The Neumann gap of a polyomino of 24 squares

· A · · B C D E ·
· F G H I · · J ·
· K L M N O P Q R
S T U V W · X · ·

With ∂ψ/∂n = 0 on the boundary of these 24 unit squares, the continuum −∇² has λ₁ = 0. Bound λ₂. Does the Payne–Weinberger bound for convex regions survive?

Bounds are rounded outwards (lower ones down, upper ones up). Widths come from the printed bounds.

Let m be the mean of ψ on a square. Over adjacent pairs, Σ(m − m′)² ≤ ∫|∇ψ|², and the variance within the squares is at most ∫|∇ψ|²/π². Adding the variances between and within them gives 1/λ₂ ≤ 1/a + 1/π², where a is the gap of the squares' graph Laplacian.

Dropping DE, FK, GL, HM, TU, UV and VW leaves a tree. Join every pair of squares by its path. By Cauchy–Schwarz, 24/a is at most the largest total length of the paths through one link.

link | smaller side | sizes | each side's summed distances to it | total length
IN | ABCDFGHI | 8, 16 | 16, 43 | 8×16 + 16×16 + 8×43 = 728
NO | EJOPQRX | 7, 17 | 15, 45 | 7×17 + 17×15 + 7×45 = 689
MN | KLMSTUV | 7, 17 | 13, 47 | 7×17 + 17×13 + 7×47 = 669
OP | EJPQRX | 6, 18 | 9, 62 | 6×18 + 18×9 + 6×62 = 642
LM | KLSTU | 5, 19 | 7, 65 | 5×19 + 19×7 + 5×65 = 553
PQ | EJQR | 4, 20 | 4, 81 | 4×20 + 20×4 + 4×81 = 484
HI | AFGH | 4, 20 | 6, 65 | 4×20 + 20×6 + 4×65 = 460
GH | AFG | 3, 21 | 3, 85 | 3×21 + 21×3 + 3×85 = 381
KL | KST | 3, 21 | 3, 85 | 3×21 + 21×3 + 3×85 = 381
BI | BCD | 3, 21 | 3, 69 | 3×21 + 21×3 + 3×69 = 333
FG | AF | 2, 22 | 1, 106 | 2×22 + 22×1 + 2×106 = 278
KT | ST | 2, 22 | 1, 106 | 2×22 + 22×1 + 2×106 = 278
JQ | EJ | 2, 22 | 1, 102 | 2×22 + 22×1 + 2×102 = 270
BC | CD | 2, 22 | 1, 90 | 2×22 + 22×1 + 2×90 = 246
AF | A | 1, 23 | 0, 128 | 23 + 128 = 151
ST | S | 1, 23 | 0, 128 | 23 + 128 = 151
EJ | E | 1, 23 | 0, 124 | 23 + 124 = 147
CD | D | 1, 23 | 0, 112 | 23 + 112 = 135
QR | R | 1, 23 | 0, 104 | 23 + 104 = 127
LU | U | 1, 23 | 0, 90 | 23 + 90 = 113
PX | X | 1, 23 | 0, 88 | 23 + 88 = 111
MV | V | 1, 23 | 0, 76 | 23 + 76 = 99
NW | W | 1, 23 | 0, 66 | 23 + 66 = 89

So a ≥ 3/91 and λ₂ ≥ 0.0328. The full Laplacian has the diagonal (1, 2, 2, 2, 2, 3, 3, 3, 3, 2, 3, 4, 4, 4, 2, 3, 3, 1, 1, 3, 3, 3, 2, 1). With 0.102 taken off it, the pivots are 0.898, 1.90, 1.37, 1.17, 1.04, 1.78, 2.34, 2.47, 1.53, 0.874, 2.17, 2.61, 2.73, 2.50, 1.50, 2.23, 1.18, 0.048, 0.898, 0.925, −0.527, 13.6, 3.02, 0.015. Only U's is negative, so a > 0.102 and λ₂ ≥ 0.100. From above, try a bilinear ψ with these corner values:

  · −17 −18   ·   4   7  13  19  21   ·
  · −17 −16 −10  −1   5  13  20  21   ·
  · −17 −15 −10  −4   2  11  20  22  24
−19 −18 −15 −11  −6   0  13  18  23  24
−19 −18 −15 −11  −7  −5  17  16   ·   ·

Summed from A to X, ∫|∇ψ|² = (10 + 204 + 304 + 256 + 16 + 16 + 184 + 360 + 270 + 16 + 40 + 124 + 196 + 240 + 742 + 310 + 84 + 16 + 6 + 54 + 96 + 124 + 166 + 66)/6 = 650, ∫ψ² = (10408 + 606 + 3400 + 9634 + 14770 + 9514 + 5944 + 1584 + 144 + 15508 + 9526 + 5914 + 2260 + 264 + 1888 + 8800 + 15540 + 19468 + 12324 + 9828 + 6132 + 2818 + 808 + 9240)/36 = 29387/6 and ∫ψ = 3/4. Without its mean, ψ gives λ₂ ≤ 0.133. On triangles of diameter h, Crouzeix–Raviart elements with Liu's correction, and conforming linear ones, give these lower and upper bounds:

h | edges | lower | upper | width/upper | time
1 | 162 | 0.110 | 0.134 | 18% | 10 ms
1/2 | 612 | 0.1166 | 0.1258 | 7.3% | 20 ms
1/4 | 2376 | 0.1192 | 0.1229 | 3.0% | 30 ms
1/8 | 9360 | 0.1202 | 0.1217 | 1.2% | 0.3 s (also bounding λ₃ to λ₆)

The farthest corners are 9 apart across and 2 in height. For a convex region, Payne and Weinberger would give λ₂ ≥ π²/85 = 0.116. Here it happens to hold, since λ₂ ≥ 0.1202.